Cutting planes from counting electrons and coupling spins: 7 electrons in 6 orbitals of CH₂=N···H···H with H1 1.06 Å from N and 1.48 Å from H6

The reacting complex CH₂=N···H···H, with H1 1.06 Å from N and 1.48 Å from H6, in a straight line. Bond lengths in Å: N–C 1.25. We keep 7 electrons in 6 localized ROHF/cc-pVDZ orbitals of the doublet, and freeze the other 10. Filled in the mean field: 1 = sp(N), 2 = σ(H1–N), 3 = π(N–C). Half filled: 4 = s(H6). Empty: 5 = π*(N–C), 6 = σ*(H1–N).

H = Σ h_pq E_pq + ½ Σ (pq|rs)(E_pq E_rs − δ_qr E_ps), where E_pq = a_p†a_q + b_p†b_q, and a and b annihilate up and down electrons. Our bounds are for this finite model, defined by these rounded integrals, with h_pq = h_qp, (pq|rs) = (qp|rs) = (rs|pq) and all others zero. Repulsion integrals under 8 were replaced by their mean field. All energies are in millihartree.
h11 = −3398, h22 = −3630, h33 = −2915, h44 = −1892, h55 = −2553, h66 = −2604, h12 = −192, h14 = −37, h16 = 91, h24 = 228, h26 = 379, h35 = −592, h46 = −309
(11|11) = 747, (11|22) = 508, (11|33) = 475, (11|44) = 210, (11|55) = 478, (11|66) = 494, (22|22) = 736, (22|33) = 437, (22|44) = 298, (22|55) = 430, (22|66) = 668, (33|33) = 504, (33|44) = 196, (33|55) = 505, (33|66) = 410, (44|44) = 611, (44|55) = 191, (44|66) = 335, (55|55) = 541, (55|66) = 406, (66|66) = 664
(12|12) = 32, (13|13) = 34, (15|15) = 41, (16|16) = 32, (23|23) = 22, (24|24) = 23, (25|25) = 22, (26|26) = 166, (35|35) = 151, (36|36) = 12, (46|46) = 35, (56|56) = 15
(11|12) = 31, (11|14) = 29, (11|16) = −8, (11|24) = −59, (11|26) = −132, (11|35) = 157, (11|46) = 64, (22|12) = 31, (22|16) = −44, (22|24) = −65, (22|26) = −27, (22|35) = 132, (22|46) = 64, (33|14) = 18, (33|24) = −47, (33|26) = −89, (33|35) = 44, (33|46) = 49, (44|14) = −27, (44|16) = −10, (44|24) = 50, (44|26) = 40, (44|35) = 27, (44|46) = −76, (55|14) = 17, (55|24) = −48, (55|26) = −95, (55|35) = 15, (55|46) = 49, (66|12) = 21, (66|16) = −37, (66|24) = −43, (66|35) = 125, (66|46) = 54
(12|16) = −26, (12|26) = −15, (12|35) = 19, (13|15) = 36, (13|23) = 11, (13|25) = 13, (13|56) = −10, (14|16) = 8, (14|26) = −11, (15|23) = 14, (15|25) = 17, (15|36) = −9, (15|56) = −12, (16|35) = −13, (23|25) = 21, (23|36) = −13, (23|56) = −15, (24|26) = 35, (24|35) = −20, (24|46) = −20, (25|36) = −14, (25|56) = −16, (26|35) = −50, (26|46) = −21, (35|46) = 20, (36|56) = 13

How far can a lower bound on the energy E of the lowest doublet be raised by linear inequalities that can be derived by hand, with no new matrix conditions? The variational 2-RDM (two-electron reduced density matrix) lower bound, or bootstrap, is a semidefinite program. Its unknowns are the one- and two-body moments (expectation values), and it minimizes ⟨H⟩ under conditions that the true state meets. The moments that it finds, the minimizer, need not be those of any state. They can be taken real, and averaged over spin rotations and the changes of orbitals' signs that leave H unchanged. For an open shell, averaging over rotations makes the program smaller but the bound weaker. We start with the sum rules ⟨N⟩ = 7, ⟨E_pq N⟩ = 7⟨E_pq⟩ and ⟨S²⟩ = ¾, and with ⟨O†O⟩ ≥ 0 for every O that removes two electrons (the P condition), adds two (Q) or moves one (G). At each step we try several further conditions, and keep the cheapest that gains at least two thirds as much as the best.

For orbital 1, say, n1 = E11, m1 = 2 − n1, q1 = n1 − 1, S1 is its spin, and z1, s1 and d1 project on zero, single and double occupation. A configuration lists the number of electrons in each orbital. The upper bound comes from a trial state, here the lowest doublet eigenvector, at −12956.052. Its main configurations, with their weights rounded down, are 222100 94.8%, 220120 3.5%, 202102 0.73%, 211111 0.22%, 212101 0.09%, 022120 0.08%. Numbers are computed in floating point unless they are called proved. Proved bounds are rounded outwards. Unproved energies and gains can be off by 1 in their last digit, as we round them so that they add up. Working uses the printed numbers, an expectation value given without working uses the unrounded moments, and a 0 may be a small number rounded.

Step 1. P, Q and G give −12962.266, which leaves a gap of 6.214. We show a few of the moments, rounded, in units of 10⁻⁴. We mostly pick ones that differ a lot from the trial state's, or that a test below depends on.
moment | meaning | trial state | minimizer
d6 | σ*(H1–N) doubly occupied | 84 | 124
q4 | excess electrons in s(H6) | 15 | 102
S3·S4 | spin correlation of π(N–C) and s(H6) | 0 | 88
S4·S5 | spin correlation of s(H6) and π*(N–C) | 0 | 141
S4·S6 | spin correlation of s(H6) and σ*(H1–N) | −7 | −144
E64 | an electron from s(H6) to σ*(H1–N) | 51 | 190
E62² | a pair from σ(H1–N) to σ*(H1–N) | −1747 | −1961
Against the trial state, the minimizer changes the terms of H that move no electrons by +10.84. Among the others, it saves most on moving an electron from s(H6) to σ*(H1–N) (−3.93), then a pair from σ(H1–N) to σ*(H1–N) (−3.56), then an electron from σ(H1–N) to σ*(H1–N) (−1.92).

To find the numbered tests, we scan thousands of simple inequalities at the minimizer, and pick a few that it breaks, favouring short ones with a large estimated gain. For contrast, we sometimes add one that it meets.

(1) An odd number of electrons in s(H6) leaves a net spin. With Y = q4 and T = S4 + 2 S6, Y + 2Tz is odd, so its square is at least 1, and averaging over rotations gives 3Y² + 4T² ≥ 3.
⟨Y²⟩ = ⟨1 − s4⟩ = 10000 − 9888 = 112
⟨T²⟩ = ⟨¾ s4 + 3 s6 + 4 S4·S6⟩ = ¾(9888) + 3(12) + 4(−144) = 6876
⟨3Y² + 4T² − 3⟩ = 3(112) + 4(6876) − 30000 = −2160, which is impossible. The trial state gives 473. Mixing in 2160/2633 ≈ 82% of the trial state would repair it, so alone it can close at most that much of the gap.

(2) Let T = S3 + S5, the spin of π(N–C) and π*(N–C), and R = S − T. They must couple to spin ½, so T·S = ½(S² + T² − R²) is 0 if T² = 0, and otherwise has these ranges: T² = ¾, −¼ to ¾; T² = 2, −½ to 1. So T² − T·S ≥ 0.
⟨T·R⟩ = ⟨S1·S3 + S2·S3 + S3·S4 + S3·S6 + S1·S5 + S2·S5 + S4·S5 + S5·S6⟩ = −2 + (−11) + 88 + 2 + (−3) + 4 + 141 + (−5) = 214
With T·S = T² + T·R, ⟨T² − T·S⟩ = ⟨−T·R⟩ = −214, which is impossible. The trial state gives 19.2.

(3) Let T = S2 + S4 + S6, the spin of σ(H1–N), s(H6) and σ*(H1–N), and X = s4 − s2 − s6. If just 4 is singly occupied, X = 1 and a spin is left over, so T² ≥ ¾. Otherwise X ≤ 0. So T² ≥ ¾X.
⟨T² − ¾X⟩ = ⟨(3/2) s2 + (3/2) s6 + 2 S2·S4 + 2 S2·S6 + 2 S4·S6⟩ = (3/2)(22) + (3/2)(12) + 2(−30) + 2(−4) + 2(−144) = −305, which is impossible. The trial state gives 103. So alone it can close at most 305/408 ≈ 75% of the gap.

(4) An orbital that is empty or doubly occupied acts as a spin ½ (Anderson's pseudospin), which adding a pair flips. W = ¼[(n2 − 1)(n4 − 1) − (E24² + E42²)] is a product of the pseudospins of σ(H1–N) and s(H6). It is ¼ or −¾ if neither is singly occupied, and otherwise 0. So W ≤ ¼(1 − s4).
⟨¼(1 − s4) − W⟩ = ⟨¼ − ¼ q4 − ¼ s4 + ¼ m2q4 + ½ E42²⟩ = 2500 − ¼(102) − ¼(9888) + ¼(12) + ½(−4) = 3.5, so it holds. The trial state gives 7.6.

A condition's cost is its number of Lagrange multipliers: one for an equation or inequality, and r(r + 1)/2 for each spin block with r rows, which makes 2034 for P, Q and G. Its gain is the rise in the bound when we add it and solve again.
condition | cost | gain
(1) alone | 1 | 0.993
(2) alone | 1 | 0.820
(3) alone | 1 | 0.758
(2) for every choice of orbitals | 15 | 1.051
(1) for every choice of orbitals | 30 | 1.109
(4) for every choice of orbitals | 30 | 0.000
(3) for every choice of orbitals | 60 | 0.838
We keep (1) alone, and the gap falls to 5.221.

Step 2.
moment | meaning | trial state | minimizer
d5 | π*(N–C) doubly occupied | 374 | 393
z2 | σ(H1–N) empty | 86 | 118
S2·S4 | spin correlation of σ(H1–N) and s(H6) | −4 | −91
S4·S5 | spin correlation of s(H6) and π*(N–C) | 0 | 115
E62² | a pair from σ(H1–N) to σ*(H1–N) | −1747 | −1931

(5) The spin of s(H6) can couple to π*(N–C) only while that holds one electron, and S4·S5 is −¾ in a singlet and ¼ in a triplet. So S4·S5 ≤ ¼ s5.
⟨¼ s5 − S4·S5⟩ = ¼(43) − 115 ≈ −104, which is impossible. The trial state gives 9.

(6) W = 3 S2·S3 + 2 S2·S4 vanishes unless σ(H1–N) has an unpaired electron. If only orbital 3 has one too, W ≥ −9/4, and if only 4 has, W ≥ −3/2. If both have, W is 5/4 in the quartet and −5/4 ± ½√7 in the doublets. So, rounding down, W ≥ −(21/8) s2.
⟨(21/8) s2 + 3 S2·S3 + 2 S2·S4⟩ = (21/8)(16) + 3(−10) + 2(−91) = −170, which is impossible. The trial state gives 71. So alone it can close at most 170/241 ≈ 71% of the gap.

(7) An odd number of electrons in s(H6) leaves a net spin. With Y = q4 and T = 2 S3 − S4 + 2 S5, Y + 2Tz is odd, so 3Y² + 4T² ≥ 3.
⟨Y²⟩ = ⟨1 − s4⟩ = 10000 − 9920 = 80
⟨T²⟩ = ⟨3 s3 + ¾ s4 + 3 s5 − 4 S3·S4 + 8 S3·S5 − 4 S4·S5⟩ = 3(59) + ¾(9920) + 3(43) − 4(25) + 8(−26) − 4(115) = 6978
⟨3Y² + 4T² − 3⟩ = 3(80) + 4(6978) − 30000 = −1848, which is impossible. The trial state gives 315. So alone it can close at most 1848/2163 ≈ 85% of the gap.

condition | cost | gain
(5) alone | 1 | 0.021
(6) alone | 1 | 0.124
(7) alone | 1 | 0.174
(2) for every choice of orbitals | 15 | 0.249
(5) for every choice of orbitals | 30 | 0.207
(7) for every choice of orbitals | 60 | 0.175
(3) for every choice of orbitals | 60 | 0.132
(6) for every choice of orbitals | 120 | 0.138
The last addition has cut the gain of (3) for every choice of orbitals from 0.838 to 0.132. We keep (7) alone, and the gap falls to 5.047.

Step 3.
moment | meaning | trial state | minimizer
d6 | σ*(H1–N) doubly occupied | 84 | 113
m2n6 | holes in σ(H1–N) times electrons in σ*(H1–N) | 367 | 464
n5n6 | electrons in π*(N–C) times electrons in σ*(H1–N) | 45 | 198
S4·S5 | spin correlation of s(H6) and π*(N–C) | 0 | 78
E62² | a pair from σ(H1–N) to σ*(H1–N) | −1747 | −1926

(8) X = q4 + n6 − m2, the electrons in σ(H1–N), s(H6) and σ*(H1–N) less 3, takes integer values, so X² ≥ X.
⟨X⟩ = ⟨q4 + n6 − m2⟩ = 60 + 248 − 248 = 60
⟨X²⟩ = ⟨1 + m2 + n6 + 2 z2 − s4 + 2 d6 − 2 m2q4 − 2 m2n6 + 2 q4n6⟩ = 10000 + 248 + 248 + 2(115) − 9929 + 2(113) − 2(−11) − 2(464) + 2(−36) = 45
⟨½X(X − 1)⟩ = ½(45) − ½(60) = −7.5, which is impossible. The trial state gives 6.9. So alone it can close at most 7.5/14.4 ≈ 52% of the gap.

(9) An odd number of electrons in sp(N) and σ*(H1–N) leaves a net spin. With Y = m1 + 2 m3 − 2 n5 + n6 − 1 and T = S1 − S6, Y + 2Tz is odd, so 3Y² + 4T² ≥ 3.
⟨Y²⟩ = ⟨1 − m1 + 8 n5 − n6 + 2 z1 + 8 z3 + 8 d5 + 2 d6 + 4 m1m3 − 4 m1n5 + 2 m1n6 − 8 m3n5 + 4 m3n6 − 4 n5n6⟩ = 10000 − 90 + 8(839) − 248 + 2(30) + 8(368) + 8(392) + 2(113) + 4(46) − 4(131) + 2(72) − 8(1550) + 4(100) − 4(198) = 9752
⟨T²⟩ = ⟨¾ s1 + ¾ s6 − 2 S1·S6⟩ = ¾(31) + ¾(23) − 2(0) = 40.5
⟨3Y² + 4T² − 3⟩ = 3(9752) + 4(40.5) − 30000 = −582, which is impossible. The trial state gives 450. So alone it can close at most 582/1032 ≈ 56% of the gap.

(10) W = 2 S4·S6 + S5·S6 vanishes unless σ*(H1–N) has an unpaired electron. If only orbital 4 has one too, W ≥ −3/2, and if only 5 has, W ≥ −¾. If both have, W is ¾ in the quartet and −¾ ± ½√3 in the doublets. So, rounding down, W ≥ −(13/8) s6.
⟨(13/8) s6 + 2 S4·S6 + S5·S6⟩ = (13/8)(23) + 2(−17) + (−14) ≈ −10.6, which is impossible. The trial state gives 50. So alone it can close at most 10.6/60.6 ≈ 17% of the gap.

condition | cost | gain
(8) alone | 1 | 0.021
(9) alone | 1 | 0.123
(10) alone | 1 | 0.015
(8), (9) and (10) | 3 | 0.139
(2) for every choice of orbitals | 15 | 0.075
(8) for every choice of orbitals | 20 | 0.021
(5) for every choice of orbitals | 30 | 0.033
(10) for every choice of orbitals | 120 | 0.030
We keep (9) alone, and the gap falls to 4.924.

Step 4.
moment | meaning | trial state | minimizer
z2 | σ(H1–N) empty | 86 | 115
m1n5 | holes in sp(N) times electrons in π*(N–C) | 41 | 135
S2·S4 | spin correlation of σ(H1–N) and s(H6) | −4 | −58
S4·S5 | spin correlation of s(H6) and π*(N–C) | 0 | 100
E62² | a pair from σ(H1–N) to σ*(H1–N) | −1747 | −1919
Against the trial state, the minimizer changes the terms of H that move no electrons by +7.15. Among the others, it saves most on moving a pair from σ(H1–N) to σ*(H1–N) (−2.86), then an electron from σ(H1–N) to σ*(H1–N) (−1.62), then two electrons from σ(H1–N) and π(N–C) to π*(N–C) and σ*(H1–N) (−1.33).

(11) While σ(H1–N) holds one electron, the other orbitals have spin 0 or 1, to make ½ in all. Then S2·S = ½(S² + S2² − (S − S2)²) is ¾ or −¼. So S2·S ≥ −¼ s2.
⟨S2·S⟩ = ⟨¾ s2 + S1·S2 + S2·S3 + S2·S4 + S2·S5 + S2·S6⟩ = ¾(16) + 2 + (−9) + (−58) + 6 + (−3) = −50
⟨¼ s2 + S2·S⟩ = ¼(16) + (−50) = −46, which is impossible. The trial state gives 22.8. So alone it can close at most 46/68.8 ≈ 67% of the gap.

(12) An odd number of electrons in sp(N), π(N–C), s(H6) and π*(N–C) leaves a net spin. With Y = m1 + m3 − q4 − n5 and T = S1 − S3 + S4 − S5, Y + 2Tz is odd, so 3Y² + 4T² ≥ 3.
⟨Y²⟩ = ⟨1 + m1 + m3 + n5 + 2 z1 + 2 z3 − s4 + 2 d5 + 2 m1m3 − 2 m1q4 − 2 m1n5 − 2 m3q4 − 2 m3n5 + 2 q4n5⟩ = 10000 + 92 + 802 + 857 + 2(30) + 2(368) − 9940 + 2(392) + 2(35) − 2(40) − 2(135) − 2(40) − 2(1548) + 2(42) = 19
⟨T²⟩ = ⟨¾ s1 + ¾ s3 + ¾ s4 + ¾ s5 − 2 S1·S3 + 2 S1·S4 − 2 S1·S5 − 2 S3·S4 + 2 S3·S5 − 2 S4·S5⟩ = ¾(33) + ¾(66) + ¾(9940) + ¾(72) − 2(−1) + 2(−20) − 2(5) − 2(−39) + 2(−21) − 2(100) ≈ 7371
⟨3Y² + 4T² − 3⟩ = 3(19) + 4(7371) − 30000 = −459, which is impossible. The trial state gives 178. So alone it can close at most 459/637 ≈ 72% of the gap.

A triangle inequality says that the probabilities of an occupation pattern on three spin orbitals and of its opposite have a nonnegative sum.
condition | cost | gain
(11) alone | 1 | 0.047
(12) alone | 1 | 0.079
(11) and (12) | 2 | 0.101
(11) for every choice of orbitals | 6 | 0.048
(2) for every choice of orbitals | 15 | 0.109
(5) for every choice of orbitals | 30 | 0.058
all triangle inequalities | 440 | 0.163
We keep (2) for every choice of orbitals, and the gap falls to 4.815.

Step 5.
moment | meaning | trial state | minimizer
m1 | holes in sp(N) | 35 | 91
m2n6 | holes in σ(H1–N) times electrons in σ*(H1–N) | 367 | 459
S2·S4 | spin correlation of σ(H1–N) and s(H6) | −4 | −14
S4·S5 | spin correlation of s(H6) and π*(N–C) | 0 | 28
E62² | a pair from σ(H1–N) to σ*(H1–N) | −1747 | −1915

(13) An odd number of electrons in σ(H1–N), s(H6) and σ*(H1–N) leaves a net spin. With Y = m2 − q4 − n6 and T = S2 + S4 + S6, Y + 2Tz is odd, so 3Y² + 4T² ≥ 3.
⟨Y²⟩ = ⟨1 + m2 + n6 + 2 z2 − s4 + 2 d6 − 2 m2q4 − 2 m2n6 + 2 q4n6⟩ = 10000 + 244 + 244 + 2(112) − 9944 + 2(113) − 2(17) − 2(459) + 2(−4) = 34
⟨T²⟩ = ⟨¾ s2 + ¾ s4 + ¾ s6 + 2 S2·S4 + 2 S2·S6 + 2 S4·S6⟩ = ¾(21) + ¾(9944) + ¾(19) + 2(−14) + 2(−2) + 2(−14) = 7428
⟨3Y² + 4T² − 3⟩ = 3(34) + 4(7428) − 30000 = −186, which is impossible. The trial state gives 146. So alone it can close at most 186/332 ≈ 56% of the gap.

condition | cost | gain
(13) alone | 1 | 0.056
(11) and (12) | 2 | 0.001
(13) for every choice of orbitals | 20 | 0.056
all triangle inequalities | 440 | 0.078
We keep (13) alone, and the gap falls to 4.759.

Erdahl's T1 condition is ⟨O†O + OO†⟩ ≥ 0 for any sum O of products of three annihilators. The three-body terms cancel. T2 is like T1, but for products of a creator followed by two annihilators. T2′ extends T2 by letting each of its two squares add its own single annihilators, on any of the same orbitals, to O.
These five additions cost 19, and close 23% of the gap. Leaving out each addition in turn would lose 0.095, 0.000, 0.158, 0.030 and 0.056. So (7) could now be dropped. For comparison, P, Q and G would leave 1.924 with all of T1 at a cost of 2695, or 0.146 with all of T2′ at a cost of 30201. On top of all of T2′, our inequalities would add next to nothing.

For the member of the multiplet with Sz = S, which S₊ annihilates, instead of the average over rotations, P, Q and G alone would cost 5772 and leave an energy gap of 3.306.

For the conditions that we kept, the Lagrange multipliers write H as a constant plus terms with nonnegative expectation values (a sum-of-squares certificate, too long to print). Rounding them and the trial state, checking in exact arithmetic and rounding the result outwards proves −12960.812 ≤ E ≤ −12956.052.
Evaluating the certificate in the trial state shows where the remaining gap is, rounded so as to add up: 0.242 in P, 0.666 in Q, 3.271 in G, 0.264 in (1), 0.206 in (9), 0.031 in (2) for every choice of orbitals and 0.079 in (13). The other condition has under 0.001.